Shooting with a truncated series for a quartic-plus-sextic potential on the line

(a) A particle on the line has H = −d²/dx² + V with V = 4x⁶ − x⁴/2 (ħ²/2m = 1). E₀ is its lowest energy. Enclose E₀ with a few terms of a Taylor series.
(b) As in (a), with V = 4x⁶ − 2x⁴.

Bounds are rounded outwards (lower ones down, upper ones up). Gaps and percentages come from the rounded numbers as printed.

(a) The ground state has no node, so work among even states. By symmetry all formulas are written for x > 0.

Solve (H − E)Pφ = 0 by a series P = Σcₙxⁿ with c₀ = 1, and cut it off, leaving (H − E)Pφ = Rφ. If P > 0 and R ≥ 0, Barta's inequality gives E₀ ≥ E. If R ≤ 0 up to a first zero of P, then Pφ cut off there is a trial state, and E₀ ≤ E.

With E = 1 and φ = e^(−3x²/2), n(n − 1)cₙ = (6n − 10)cₙ₋₂ − 9cₙ₋₄ − (1/2)cₙ₋₆ + 4cₙ₋₈. So c₂ = 2/2 = 1 and c₄ = (14 − 9)/12 = 5/12. Stopping there,
  P = 5x⁴/12 + x² + 1 > 0
  R = 5x¹⁰/3 + 91x⁸/24 − x⁶/4 + 4x⁴/3 = (3/256)x⁴(x² − 32/3)² + 5x¹⁰/3 + 2903x⁸/768 ≥ 0
so E₀ ≥ 1.

With E = 5/3 and φ = e^(−3x²/2), n(n − 1)cₙ = (6n − 32/3)cₙ₋₂ − 9cₙ₋₄ − (1/2)cₙ₋₆ + 4cₙ₋₈. So c₂ = (4/3)/2 = 2/3, c₄ = (80/9 − 9)/12 = −1/108 and c₆ = (−19/81 − 6 − 1/2)/30 = −1091/4860. Stopping there,
  P(2) = 1 + 8/3 − 4/27 − 17456/1215 < 0
  −R = 1091x¹²/1215 − 731x¹⁰/9720 − 563x⁸/120 + 67517x⁶/14580 = x⁶(x² − 4/3)²(1091x²/1215 + 67631/29160) + x⁶(13321/26244 − 1003x²/9720) ≥ 0 up to x = 2
so E₀ ≤ 5/3 < 1.67.

So 1.00 ≤ E₀ ≤ 1.67, a gap of 43% of the zero-point energy (1.56). Numerically (uncertified) E₀ ≈ 1.556. On the same scale the lower bound misses it by 36%, and the upper by 7.3%.

(b) With E = 1 and φ = e^(−x²/2), n(n − 1)cₙ = (2n − 4)cₙ₋₂ − cₙ₋₄ − 2cₙ₋₆ + 4cₙ₋₈. So c₂ = 0/2 = 0, c₄ = (−1)/12 = −1/12, c₆ = (−2/3 − 2)/30 = −4/45 and c₈ = (−16/15 + 1/12 + 4)/56 = 181/3360. Stopping there,
  P = 181x⁸/3360 − 4x⁶/45 − x⁴/12 + 1 = (x² − 2)²(181x⁴/3360 + 319x²/2520 + 523/2520) + 34x²/105 + 107/630 > 0
  R = 181x¹⁴/840 − 467x¹²/1008 − 2111x¹⁰/10080 + 352x⁸/315 = x⁸(x² − 2)²(181x²/840 + 88/315) + 601x¹²/5040 + 31x¹⁰/672 ≥ 0
so E₀ ≥ 1.

With E = 3/2 and φ = e^(−5x²/4), n(n − 1)cₙ = (5n − 9)cₙ₋₂ − (25/4)cₙ₋₄ − 2cₙ₋₆ + 4cₙ₋₈. So c₂ = 1/2, c₄ = (11/2 − 25/4)/12 = −1/16 and c₆ = (−21/16 − 25/8 − 2)/30 = −103/480. Stopping there,
  P(2) = 1 + 2 − 1 − 206/15 < 0
  −R = 103x¹²/120 − 43x¹⁰/240 − 1331x⁸/384 + 3131x⁶/960 = x⁶(x² − 1)²(103x²/120 + 43/80) + x⁶(x² − 13/8)² + x⁸/1920 + x⁶/12 ≥ 0 up to x = 2
so E₀ ≤ 3/2 = 1.5.

So 1.00 ≤ E₀ ≤ 1.50, a gap of 35% of the zero-point energy (1.42). Numerically (uncertified) E₀ ≈ 1.344. On the same scale the lower bound misses it by 24%, and the upper by 11%.